A sum of squares for two coupled anharmonic coordinates

(a) A particle in two dimensions has H = −∇² + V with V = 4x⁴ − x³y/2 − x²y² + 9y⁴ + x²/4 (ħ²/2m = 1). E₀ is its lowest energy. Enclose E₀ between a sum of squares and a Gaussian.
(b) As in (a), with V = 4x⁴ − x³y/2 − x²y² + 9y⁴ + 2x².
(c) As in (a), with V = 4x⁴ − x³y/2 − x²y² + 9y⁴ + 9x².

Bounds are rounded outwards (lower ones down, upper ones up). Gaps and percentages come from the rounded numbers as printed.

(a) For any real vector field W, H = ΣAᵢ†Aᵢ + U with Aᵢ = ∂ᵢ + Wᵢ and U = V + div W − |W|². So E₀ ≥ min U.

W = (3x/2, 3y/2) has div W = 3 and |W|² = 9x²/4 + 9y²/4, so
  U = 4x⁴ − x³y/2 − x²y² + 9y⁴ − 2x² − 9y²/4 + 3
    = 4(x² − xy/16 − 3y²/16 − 1/4)² + (567/64)(−xy/189 + y² − 4/27)² + (61/126)(xy − 35/244)² + 4969/1952
and E₀ ≥ 4969/1952 > 2.54.

W = (3x/2, 2y) has div W = 7/2 and |W|² = 9x²/4 + 4y², so
  U = 4x⁴ − x³y/2 − x²y² + 9y⁴ − 2x² − 4y² + 7/2
    = 4(x² − xy/16 − y²/4 − 1/4)² + (35/4)(−xy/140 + y² − 9/35)² + (551/560)(xy − 44/551)² + 2937/1102
and E₀ ≥ 2937/1102 > 2.66.

Upper bound. Let ψ² be Gaussian with covariance C = [[α, κ], [κ, β]] and mean 0, so that its kinetic energy is tr C⁻¹/4. Here ⟨V⟩ = 12α² − 3ακ/2 − αβ − 2κ² + 27β² + α/4. With α = 1/4, β = 1/6 and κ = 0, E₀ ≤ (1 + 3/2) + (3/4 − 1/24 + 3/4 + 1/16) = 193/48 < 4.03.

So 2.66 ≤ E₀ ≤ 4.03, a gap of 35% of the zero-point energy. Numerically (uncertified) E₀ ≈ 3.905. On the same scale the lower bounds 2.54 and 2.66 miss it by 35% and 32%, and the upper by 3.2%.

(b) W = (2x, 2y) has div W = 4 and |W|² = 4x² + 4y², so
  U = 4x⁴ − x³y/2 − x²y² + 9y⁴ − 2x² − 4y² + 4
    = 4(x² − xy/16 − y²/4 − 1/4)² + (35/4)(−xy/140 + y² − 9/35)² + (551/560)(xy − 44/551)² + 1744/551
and E₀ ≥ 1744/551 > 3.16.

Upper bound. Here ⟨V⟩ = 12α² − 3ακ/2 − αβ − 2κ² + 27β² + 2α. With α = 1/6, β = 1/6 and κ = 0, E₀ ≤ (3/2 + 3/2) + (1/3 − 1/36 + 3/4 + 1/3) = 79/18 < 4.39.

So 3.16 ≤ E₀ ≤ 4.39, a gap of 29% of the zero-point energy. Numerically (uncertified) E₀ ≈ 4.279. On the same scale the lower bound misses it by 26%, and the upper by 2.6%.

(c) W = (5x/2, 5y/2) has div W = 5 and |W|² = 25x²/4 + 25y²/4, so
  U = 4x⁴ − x³y/2 − x²y² + 9y⁴ + 11x²/4 − 25y²/4 + 5
    = 4(x² − xy/16 − 3y²/8 + 3/32)² + (135/16)(−xy/90 + y² − 191/540)² + (119/60)(xy − 1/204)² + 2x² + 38279/9792
and E₀ ≥ 38279/9792 > 3.909.

W = (3x, 2y) has div W = 5 and |W|² = 9x² + 4y², so
  U = 4x⁴ − x³y/2 − x²y² + 9y⁴ − 4y² + 5
    = 4(x² − xy/16 − y²/4)² + (35/4)(−xy/140 + y² − 8/35)² + (551/560)(xy − 8/551)² + 2503/551
and E₀ ≥ 2503/551 > 4.542.

Upper bound. Here ⟨V⟩ = 12α² − 3ακ/2 − αβ − 2κ² + 27β² + 9α. With α = 1/8, β = 1/6 and κ = 0, E₀ ≤ (2 + 3/2) + (3/16 − 1/48 + 3/4 + 9/8) = 133/24 < 5.542.

So 4.542 ≤ E₀ ≤ 5.542, a gap of 18% of the zero-point energy. Numerically (uncertified) E₀ ≈ 5.4562. On the same scale the lower bounds 3.909 and 4.542 miss it by 28% and 17%, and the upper by 1.6%.